Order of two Bloch levels at Z in a tetragonal lattice with space group P4/nbm

A particle in the infinite continuum has H = −∇² + V, with

V = −0.1 C₁ + 0.1 C₂ − 0.05 C₃
C₁ = cos z
C₂ = cos 2z
C₃ = sin 2x cos y sin z − cos x sin 2y sin z

The coordinates are the phases bᵢ·r of the cell's reciprocal basis, so ∇² = ∂x² + ∂y² + 0.25∂z², with energies in units of ħ²b₁²/2m. Reciprocal vectors G = (h, j, l) have integer entries, and |G|² = h² + j² + 0.25l².

At Bloch vector k = (0, 0, 1/2), sector A is even under (x, y, z) → (−x, y + π, z), (−y, −x, z) and (−y, x + π, −z). Sector B is even under (−x, y + π, z) and (−y, −x, z), and odd under (−y + π, −x + π, −z). Bound their lowest levels, E_A and E_B, and Δ = E_B − E_A.

Bounds are rounded outwards (lower ones down, upper ones up). Percentages, and bounds on Δ for this V, come from the printed numbers.

Term by term V ≥ −(0.1×1 + 0.1×1 + 0.05×2) = −0.3, and subdividing the cell proves V ≥ v = −0.188.

Sector A has symmetrized waves of kinetic energy 0.0625, 0.5625, 1.5625, …, of which eight are needed.

function | kinetic energy t | mean square
f₁ = cos(z/2) | 0.0625 | 1/2
f₂ = cos(3z/2) | 0.5625 | 1/2
f₃ = cos(5z/2) | 1.5625 | 1/2
f₄ = cos(7z/2) | 3.0625 | 1/2
f₅ = sin 2x cos y sin(z/2) − cos x sin 2y sin(z/2) | 5.0625 | 1/4
f₆ = cos(9z/2) | 5.0625 | 1/2
f₇ = sin 2x cos y sin(3z/2) − cos x sin 2y sin(3z/2) | 5.5625 | 1/4
f₈ = sin 2x cos y sin(7z/2) − cos x sin 2y sin(7z/2) | 8.0625 | 1/4

C₁f₁ = (1/2) f₁ + (1/2) f₂
C₂f₁ = (1/2) f₂ + (1/2) f₃
C₃f₁ = (1/2) f₅ + (1/2) f₇
Vf₁ = −0.05 f₁ + 0.05 f₃ − 0.025 f₅ − 0.025 f₇
C₁f₃ = (1/2) f₂ + (1/2) f₄
C₂f₃ = (1/2) f₁ + (1/2) f₆
C₃f₃ = −(1/2) f₇ + (1/2) f₈
Vf₃ = 0.05 f₁ − 0.05 f₂ − 0.05 f₄ + 0.05 f₆ + 0.025 f₇ − 0.025 f₈

So f₁ has energy θ = 0.0625 − 0.05 = 0.0125, and squared couplings (after normalization) w₃ = 0.05² = 0.0025, w₅ = 0.025²/2 = 0.0003125 and w₇ = 0.025²/2 = 0.0003125. Orthogonal to f₁ and f₃, H ≥ t + v ≥ 0.5625 − 0.188 = 0.3745. So E = 0.0107 is a lower bound if the Schur complement of H − E on f₁ and f₃ is nonnegative. Each other function lowers that by at most the product of its couplings over t + v − E, which leaves 1/2 × [[a, b], [b, c]], with
a = 0.0018 − 0.0003125/4.8638 − 0.0003125/5.3638 ≥ 0.00167
c = 1.5518 − 0.0025/0.3638 − 0.0025/2.8638 − 0.0025/4.8638 − 0.0003125/5.3638 − 0.0003125/7.8638 ≥ 1.54344
|b| = |0.05 + 0.0003125/5.3638| ≤ 0.05006
As a > 0 and ac ≥ b², E_A ≥ 0.0107. From above, f₁ + u f₃ has energy (0.0125 + 0.1 u + 1.5625 u²)/(1 + u²), and u = −0.032 gives E_A ≤ 0.0109.

Sector B starts at t = 0.0625, 0.5625, 1.5625, …, of which seven are needed.

function | t | mean square
g₁ = sin(z/2) | 0.0625 | 1/2
g₂ = sin(3z/2) | 0.5625 | 1/2
g₃ = sin(5z/2) | 1.5625 | 1/2
g₄ = sin(7z/2) | 3.0625 | 1/2
g₅ = sin 2x cos y cos(z/2) − cos x sin 2y cos(z/2) | 5.0625 | 1/4
g₆ = sin 2x cos y cos(3z/2) − cos x sin 2y cos(3z/2) | 5.5625 | 1/4
g₇ = sin 2x cos y cos(5z/2) − cos x sin 2y cos(5z/2) | 6.5625 | 1/4

C₁g₁ = −(1/2) g₁ + (1/2) g₂
C₂g₁ = −(1/2) g₂ + (1/2) g₃
C₃g₁ = (1/2) g₅ − (1/2) g₆
Vg₁ = 0.05 g₁ − 0.1 g₂ + 0.05 g₃ − 0.025 g₅ + 0.025 g₆
C₁g₂ = (1/2) g₁ + (1/2) g₃
C₂g₂ = −(1/2) g₁ + (1/2) g₄
C₃g₂ = (1/2) g₅ − (1/2) g₇
Vg₂ = −0.1 g₁ − 0.05 g₃ + 0.05 g₄ − 0.025 g₅ + 0.025 g₇

Here θ = 0.0625 + 0.05 = 0.1125, and w₂ = 0.1² = 0.01, w₃ = 0.05² = 0.0025, w₅ = 0.025²/2 = 0.0003125 and w₆ = 0.025²/2 = 0.0003125. Keeping g₁ and g₂, with E = 0.0899 below 1.5625 − 0.188:
a = 0.0226 − 0.0025/1.2846 − 0.0003125/4.7846 − 0.0003125/5.2846 ≥ 0.02052
c = 0.4726 − 0.0025/1.2846 − 0.0025/2.7846 − 0.0003125/4.7846 − 0.0003125/6.2846 ≥ 0.46964
|b| = |−0.1 + 0.0025/1.2846 − 0.0003125/4.7846| ≤ 0.09812
As a > 0 and ac ≥ b², E_B ≥ 0.0899. From above, g₁ + u g₂ has energy (0.1125 − 0.2 u + 0.5625 u²)/(1 + u²), and u = 0.21 gives E_B ≤ 0.0913.

So far 0.079 ≤ Δ ≤ 0.0806, which already puts A lower. Now let P project on a sector's n functions of least kinetic energy, listed above or not. Ritz's upper bound ignores the rest. Schur's lower bound keeps the couplings to them, but lowers V to −0.188 among them. Aronszajn's lowers W = V + 0.188 ≥ 0 to WP(PWP)⁻¹PW, and also bounds the second level, which Temple's inequality needs.

sector | n | Ritz (upper) | Schur | Aronszajn | Temple | (upper − best lower)/splitting | time
A | 1 | 0.0125 | 0.0105 | 0.0105 | 0.0038 | 2.5% | 5 ms
A | 3 | 0.01089 | 0.01075 | 0.01075 | 0.00969 | 0.18% | 5 ms
A | 7 | 0.01089 | 0.01075 | 0.01075 | 0.00969 | 0.18% | 5 ms
A | 17 | 0.01075904 | 0.01075896 | 0.01075896 | 0.01075797 | 0.00010% | 6 ms
B | 1 | 0.113 | 0.076 | 0.081 | 0.073 | 40% | 5 ms
B | 3 | 0.09027 | 0.09006 | 0.09006 | 0.08842 | 0.26% | 4 ms
B | 7 | 0.09023 | 0.09006 | 0.09006 | 0.08864 | 0.21% | 5 ms
B | 17 | 0.09007099 | 0.09007093 | 0.09007093 | 0.09007007 | 7.6×10⁻⁵% | 7 ms

Hence 0.07931189 ≤ Δ ≤ 0.07931203, and A is lower. Among all the levels at this k (uncertified), E_A is band 1 and E_B is band 2.

First-order perturbation theory gives Δ = 0.1. Second order gives 0.0125 − 0.0025/1.5 − 0.0003125/5 − 0.0003125/5.5 ≈ 0.010714 for A, which is provably too low, by about 0.057% of |Δ|. For B it gives 0.1125 − 0.01/0.5 − 0.0025/1.5 − 0.0003125/5 − 0.0003125/5.5 ≈ 0.090714, which is provably too high, by about 0.81% of |Δ|.

With λV in place of V, the two unrounded second-order sums predict Δ ≈ 0.1 λ − 0.02 λ².

λ | predicted | certified Δ
−1 | −0.120 | [−0.119, −0.118]
0.25 | 0.0238 | [0.0237, 0.0238]
0.5 | 0.0450 | [0.0448, 0.0449]
1 | 0.0800 | [0.0793, 0.0794]
2 | 0.120 | [0.120, 0.121]
4 | 0.0800 | [0.139, 0.140]